Frustrating spins 1/2 and 3/2 on a triangulated polyhedron with 10 vertices

Sites 1, 3, 10 have spin s = 3/2; sites 2, 4…9 have spin s = 1/2. H = Σ J Sᵢ·Sⱼ over 24 bonds:
J = 2 on 1–2, 1–5, 1–7, 2–3, 3–4, 3–9, 6–10, 7–10, 9–10
J = 1 on 2–8, 7–8, 8–9
J = x on 1–8, 2–4, 2–5, 3–8, 4–5, 4–6, 4–9, 5–6, 5–7, 6–7, 6–9, 8–10
As x rises from 0, bound the first point x* at which the ground state's total spin changes.

Bounds are rounded outwards (lower ones down, upper ones up), and the intercepts and slopes of the states' lines are rounded up. Percentages come from the printed bounds.

Write H = A + xB. For x ≤ 0, Lieb–Mattis applies to the sublattices {1,3,8,10} and {2,4,5,6,7,9}, of spins 3×3/2 + 1/2 = 5 and 6×1/2 = 3, so S = 2. Let E be the lowest energy with S = 2, and F that of the other 8 sectors. Certified diagonalization (<0.1 s) gives, at x = 0:
S | multiplets | energy ≥ | slope ⟨B⟩ ≤
0 | 104 | −16.033 | −0.503
1 | 270 | −18.025 | −0.866
2 | 334 | −19.331 | 3.662
3 | 294 | −16.438 | 3.751
4 | 198 | −12.933 | 3.554
5 | 102 | −8.866 | 2.881
The 3 sectors left out have energy ≥ −2.476.

Split B into solvable pieces, with S(…) summing spins:
  S₈·S(1,3,10) ≥ −(1/2)×(9/2 + 1) = −2.75
  0.5 S(2,4,5)² ≥ 0.5×(1/2)×(3/2) = 0.375; likewise S(4,6,9)² and S(5,6,7)²
Subtract the squares' s(s+1) terms, 4.5×0.75 = 3.375. So B ≥ −2.75 + 3×0.375 − 3.375 = −5. By Weyl, F ≥ −18.025 − 5x while E's state at x = 0 gives E ≤ −19.33 + 3.662x, so x* ≥ 1.305/8.662 ≥ 0.150.

E and F are concave, so they lie above their chords and below their states' lines ⟨A⟩ + x⟨B⟩. The spin holds while one of E's lines is under F's chords, and has changed once one of F's lines is under E's chords. A coarse scan first finds the spin changed at x = 0.5, so start there.
x = 0.5: E ≥ −17.654 with line −19.091 + 2.875x, and F ≥ −18.483 (S = 1) with line −17.997 − 0.969x.
  −19.33 + 3.662x minus F's chord is −1.305 at 0 and 0.984 at 0.5, so x* ≥ 0.5×1.305/2.289 ≥ 0.285.
  −17.997 − 0.969x minus E's chord is 1.334 at 0 and −0.8275 at 0.5, so x* ≤ 0.5×1.334/2.1615 ≤ 0.309.
x = 0.3: E ≥ −18.278 with line −19.2734 + 3.3183x, and F ≥ −18.293 (S = 1) with line −18.0156 − 0.9242x.
  −19.2734 + 3.3183x minus F's chord is −1.2484 at 0 and 0.01509 at 0.3, so x* ≥ 0.3×1.2484/1.26349 ≥ 0.2964.
  −18.0156 − 0.9242x minus E's chord is 1.3154 at 0 and −0.01486 at 0.3, so x* ≤ 0.3×1.3154/1.33026 ≤ 0.2967.

So 0.2964 ≤ x* ≤ 0.2967. The width is 0.10% of the lower end, and Weyl's bound reached 51% of that end. To first order in x, S = 1 would cross at (−18.025 + 19.331)/(3.662 + 0.866) ≈ 0.288. Classical spins start to cant near 0.306. Further diagonalization finds a ground state with S = 1 at x = 0.298, 0.5, 1, 1.5 and 2; S = 2 at x = 3; S = 3 at x = 5 and 10.